Two-sided bounds on the three lowest D levels of charges −1, −2, +3 with masses 6, 1, ∞

Particles 1, 2 and 3 have charges −1, −2, +3 and masses 6, 1, ∞, and move in continuous space. With ħ = 1,
H = p₁²/12 + p₂²/2 − 3/r₁ − 6/r₂ + 2/r₁₂,
where r₁ and r₂ are measured from particle 3.
The D sector has L = 2 and even parity. Its continuum starts at E∞ = −27, the 1s energy of the pair (1, 3). Enclose its lowest levels E₁ ≤ E₂ ≤ E₃, relative to the binding energies Bₖ = E∞ − Eₖ.

Bounds and the final ranges are rounded outwards (lower ends down, upper ends up). Gaps, shortfalls and percentages in the text come from the printed numbers, unless stated otherwise.

Dropping the repulsion. Removing the positive term 2/r₁₂ lowers every level and leaves the hydrogenic energies −27/n₁² − 18/n₂², of which those with both particles above 1s lie in the continuum. So E₁ ≥ −29.0000 (1s3d), E₂ ≥ −28.1250 (1s4d), E₃ ≥ −27.7200 (1s5d) and E₄ ≥ −27.5000 (1s6d). Particle 1's orbital is named first. The radial functions begin 1s ∝ exp(−18r₁), 3d ∝ r₂² exp(−2r₂), 4d ∝ r₂²(1 − 0.5r₂) exp(−1.5r₂), 5d ∝ r₂²(1 − 0.8r₂ + 0.137r₂²) exp(−1.2r₂) and 6d ∝ r₂²(1 − r₂ + (2/7)r₂² − (1/42)r₂³) exp(−r₂).

Bazley's projection. Part of the repulsion can be put back: summed over the lowest j of these states, Cauchy–Schwarz gives 1/r₁₂ ≥ Σ |m⟩(D⁻¹)ₘₙ⟨n| with Dₘₙ = ⟨m|r₁₂|n⟩. For 1s3d, 1s4d, 1s5d and 1s6d,
D ≈ [1.75, −0.563, −0.221, −0.130; −0.563, 3.50, −1.03, −0.405; −0.221, −1.03, 5.75, −1.58; −0.130, −0.405, −1.58, 8.50],
2D⁻¹ ≈ [1.24, 0.235, 0.103, 0.0492; 0.235, 0.659, 0.144, 0.0617; 0.103, 0.144, 0.400, 0.0829; 0.0492, 0.0617, 0.0829, 0.254],
whose diagonal keeps 93%, 88%, 83% and 76% of their mean repulsions 1.33, 0.750, 0.480 and 0.333. Adding such a matrix, unrounded, to the j energies and diagonalizing gives the bounds below, for some of the j tried. States left out keep their energies, and are named in brackets where they set a bound.
j | up to | E₁ ≥ | E₂ ≥ | E₃ ≥ | E₄ ≥
1 | 1s3d | −28.1250 (1s4d) | −27.8585 | −27.7200 (1s5d) | −27.5000 (1s6d)
2 | 1s4d | −27.8966 | −27.7200 (1s5d) | −27.5000 (1s6d) | −27.4223
3 | 1s5d | −27.8963 | −27.5043 | −27.5000 (1s6d) | −27.3674 (1s7d)
4 | 1s6d | −27.8959 | −27.5043 | −27.3674 (1s7d) | −27.3222
5 | 1s7d | −27.8957 | −27.5042 | −27.3225 | −27.2813 (1s8d)
6 | 1s8d | −27.8956 | −27.5042 | −27.3225 | −27.2238
15 | 1s17d | −27.8952 | −27.5040 | −27.3224 | −27.2237

Temple and Lehmann. Take the bound on E₄ as ρ = −27.2237. No level lies between E₃ and ρ, so (H − E₃)(H + 27.2237) ≥ 0. Any ψ with ⟨H⟩ < −27.2237 and variance σ² then gives E₃ ≥ ⟨H⟩ − σ²/(−27.2237 − ⟨H⟩). Temple's bound uses the third Rayleigh–Ritz function, and Lehmann's the function that maximizes the right-hand side, among
ψ = [w₂²P(Ω) + w₁w₂P(Ω − 2) + w₁²P(Ω − 4)] exp(−18r₁ − 0.8r₂) + [w₂²P(Ω − 1) + w₁w₂P(Ω − 2)] exp(−14r₁ − 14r₂),
where wⱼ = xⱼ + iyⱼ, and each P(n) is any polynomial of degree n in r₁, r₂, r₁₂ (absent for n < 0). For φ = w₂² exp(−18r₁ − 0.8r₂), with θᵢ the angle at particle i,
Hφ/φ ≈ −27.32 − 3.6/r₂ + 2/r₁₂,
[H, r₁₂]φ/φ ≈ −19/(6r₁₂) + 3 cos θ₁ + 0.8 cos θ₂ + 2w₁/(w₂r₁₂),
so a factor 1 + (12/7)r₁₂ cancels φ's pole at r₁₂ = 0. The table gives the Ritz upper bound, that function's variance, the two lower bounds, and the gap from Lehmann to Ritz.
Ω | terms | Ritz | σ² | Temple | Lehmann | gap/B₃ | seconds
1 | 5 | −0.65 | 243 | – | – | – | 0.01
2 | 16 | −27.3200 | 4.78e-4 | −27.3250 | −27.3243 | 0.013 | 0.02
3 | 38 | −27.3200 | 4.43e-4 | −27.3247 | −27.3230 | 0.0094 | 0.05
4 | 76 | −27.3200 | 3.20e-4 | −27.3234 | −27.3217 | 0.0053 | 0.2
5 | 135 | −27.32001 | 1.824e-4 | −27.3220 | −27.32074 | 0.0023 | 0.5
6 | 220 | −27.32001 | 8.29e-5 | −27.32088 | −27.32034 | 0.0010 | 2
Up to Ω = 1 the Ritz value exceeds −27.2237, so no lower bound is given. Interval arithmetic certifies −27.32034 ≤ E₃ ≤ −27.32001, and the upper bound gives the scale B₃ ≈ 0.3200.

A certificate of 10 terms:
ψ = (1 − 0.527r₂ + 0.00793r₁₂ + 0.0572r₂² − 0.00326r₂r₁₂ + 0.000616r₂³ + 0.000146r₂r₁₂²) w₂² exp(−18r₁ − 0.8r₂) + (−0.000625) w₁w₂ exp(−18r₁ − 0.8r₂) + (−17r₂² + 16.4r₂r₁₂) w₂² exp(−14r₁ − 14r₂)
has ⟨H⟩ ≈ −27.31990 and σ² ≈ 3.28e-4. Subtracting 3.28e-4/0.0962 gives E₃ ≥ −27.3234, which is 0.011 B₃ short of the upper bound. Refitting without each term in turn, with unrounded coefficients, multiplies the shortfall by 10, 6.1, 1.2, 2.4, 1.2, 1.1, 1.1, 1.0, 1.1, 1.1. With so few terms the bound is still weaker than Bazley's −27.3224.

Where the slack in E₃ is. By quadrature, each range of the larger distance holds these shares of the Ritz function's probability and variance:
max(r₁, r₂) | probability at Ω = 4 | σ² at Ω = 2 | σ² at Ω = 4
below 0.03 | < 0.1% | < 0.1% | < 0.1%
0.03 to 0.5 | < 0.1% | 27.9% | 50.9%
0.5 to 9 | 47.7% | 71.2% | 44.4%
9 to 20 | 52.3% | 0.9% | 4.7%
above 20 | < 0.1% | < 0.1% | < 0.1%

Level 2. The lower bound on E₃, rounded down, now serves as ρ = −27.321, with
ψ = [w₂²P(Ω) + w₁w₂P(Ω − 2) + w₁²P(Ω − 4)] exp(−18r₁ − 1.3r₂) + [w₂²P(Ω − 1) + w₁w₂P(Ω − 2)] exp(−14r₁ − 14r₂). Its first term has Hφ/φ ≈ −27.845 − 2.1/r₂ + 2/r₁₂.
Ω | terms | Ritz | σ² | Temple | Lehmann | gap/B₂ | seconds
1 | 5 | −27.405 | 0.0892 | −28.5 | −27.90 | 0.99 | 0.01
2 | 16 | −27.490 | 0.0173 | −27.60 | −27.517 | 0.054 | 0.03
3 | 38 | −27.4991 | 0.00442 | −27.524 | −27.5019 | 0.0056 | 0.06
4 | 76 | −27.49996 | 5.95e-4 | −27.5033 | −27.50046 | 0.0010 | 0.2
5 | 135 | −27.500026 | 9.27e-5 | −27.50055 | −27.50014 | 2.3e-4 | 0.5
6 | 220 | −27.500030 | 1.10e-5 | −27.500092 | −27.500055 | 5.0e-5 | 2
At Ω = 2, by the unrounded values, Lehmann gives up about 0.0042 in ⟨H⟩ to cut σ² from 0.0173 to 0.00503. So −27.500055 ≤ E₂ ≤ −27.500030, and the upper bound gives the scale B₂ ≈ 0.5000.

A certificate of 9 terms:
ψ = (1 − 0.13r₂ + 0.064r₁₂ − 0.038r₁r₂ + 0.038r₁r₁₂ − 0.017r₁₂² − 0.026r₂³ − 0.00004r₁r₁₂² + 0.0013r₁₂³) w₂² exp(−18r₁ − 1.3r₂)
has ⟨H⟩ ≈ −27.49752 and σ² ≈ 0.00103. Subtracting 0.00103/0.17652 gives E₂ ≥ −27.5034, which is 0.0067 B₂ short of the upper bound. Refitted without each term in turn, the shortfall grows by factors of 33, 2.9, 1.6, 1.1, 1.1, 1.4, 120, 1.0, 1.2.

What mattered for E₂. With the space at Ω = 4 restricted in one way at a time, the unrounded bounds lie this far from the unrounded Ritz value at Ω = 6, in units of B₂:
restriction | terms | Ritz above | Lehmann below
full space | 76 | 1.2e-4 | 8.4e-4
without exp(−14r₁ − 14r₂) | 46 | 1.4e-4 | 0.0020
no r₁₂ in P | 38 | 1.5e-4 | 0.0062
even powers of r₁₂ in P | 50 | 1.4e-4 | 0.0034
P linear in r₁₂ | 60 | 1.2e-4 | 8.8e-4
P quadratic in r₁₂ | 71 | 1.2e-4 | 8.4e-4
only the factor w₂² | 55 | 1.3e-4 | 0.0013
exact cusps for each factor and exponential | 52 | 0.0011 | 0.052

Level 1. The lower bound on E₂, rounded down, now serves as ρ = −27.501, with
ψ = [w₂²P(Ω) + w₁w₂P(Ω − 2) + w₁²P(Ω − 4)] exp(−18r₁ − 1.7r₂) + [w₂²P(Ω − 1) + w₁w₂P(Ω − 2)] exp(−14r₁ − 14r₂). Its first term has Hφ/φ ≈ −28.445 − 0.9/r₂ + 2/r₁₂.
Ω | terms | Ritz | σ² | Temple | Lehmann | gap/B₁ | seconds
0 | 1 | −27.82 | 0.0826 | −28.08 | −28.08 | 0.29 | 0.01
1 | 5 | −27.884 | 0.0109 | −27.913 | −27.896 | 0.013 | 0.01
2 | 16 | −27.88868 | 0.00199 | −27.8939 | −27.8902 | 0.0017 | 0.04
3 | 38 | −27.88894 | 3.17e-4 | −27.88976 | −27.88930 | 4.0e-4 | 0.07
4 | 76 | −27.888952 | 7.51e-5 | −27.88915 | −27.889034 | 9.2e-5 | 0.2
5 | 135 | −27.8889536 | 1.374e-5 | −27.888990 | −27.888970 | 1.8e-5 | 0.8
6 | 220 | −27.8889537 | 3.04e-6 | −27.8889616 | −27.8889576 | 4.4e-6 | 2
So −27.8889576 ≤ E₁ ≤ −27.8889537, and the upper bound gives the scale B₁ ≈ 0.8890.

A certificate of 8 terms:
ψ = (1 + 0.24r₂ + 0.15r₁₂ + 0.097r₂² − 0.23r₁r₂ + 0.23r₁r₁₂ − 0.048r₁₂² + 0.015r₂²r₁₂) w₂² exp(−18r₁ − 1.7r₂)
has ⟨H⟩ ≈ −27.888889 and σ² ≈ 3.74e-4. Subtracting 3.74e-4/0.387889 gives E₁ ≥ −27.88986, which is 0.0010 B₁ short of the upper bound. Refitted without each term in turn, the shortfall grows by factors of 61, 3.5, 2.7, 3.5, 1.8, 1.8, 2.0, 1.6.

Lehmann's bound on E₁ at Ω = 4, with other proved values of ρ, each rounded down, and its shortfall from the upper bound −27.8889537:
level that ρ bounds, and how | ρ | E₁ ≥ | shortfall/B₁
E₂, Bazley, j = 1 | −27.8585 | −27.8900 | 0.0012
E₂, Bazley, j = 15 | −27.504 | −27.889035 | 9.1e-5
E₂, as above | −27.501 | −27.889034 | 9.0e-5
Lehmann's method can also skip a level. Bazley gives E₃ ≥ −27.323, and if (H − E)(H + 27.323) is negative on a two-dimensional space, then two levels lie in between, so E₁ > E. At Ω = 4 that gives E₁ ≥ −27.889009, and cuts the shortfall from 9.0e-5 to 6.2e-5 B₁.
Taking E∞ for ρ, as if no level lay between, would return −27.48, which exceeds the upper bound and is false.

Bazley's slack. At j = 15, with an eigenvector of about 0.880 1s3d − 0.472 1s4d − 0.042 1s5d − 0.023 1s6d + …, the bound E₁ ≥ −27.8952 falls short of the best upper bound by 0.0070 B₁. By the unrounded bounds, adding the single state 2p2p recovers 2.0% of the shortfall, 2s3d 0.016%, 2p3p 1.5%, 3p2p 0.28% and 3s3d 0.0021%. Adding 3d2s recovers under 0.001%. These gains needn't add, and these states together recover 3.3%.

What follows. Far out, particle 2 feels −4/r, so B = 8/ν² defines an effective quantum number ν. The last 3 columns show how far each lower bound falls short of the best upper one, divided by that level's scale.
k | Bₖ | ν | no repulsion | Bazley | Lehmann
1 | 0.8889537 to 0.8889576 | 2.99988 to 2.99990 | 1.2 | 0.0070 | 4.4e-6
2 | 0.500030 to 0.500055 | 3.99978 to 3.99989 | 1.2 | 0.0079 | 5.0e-5
3 | 0.32001 to 0.32034 | 4.997 to 5.000 | 1.2 | 0.0075 | 0.0010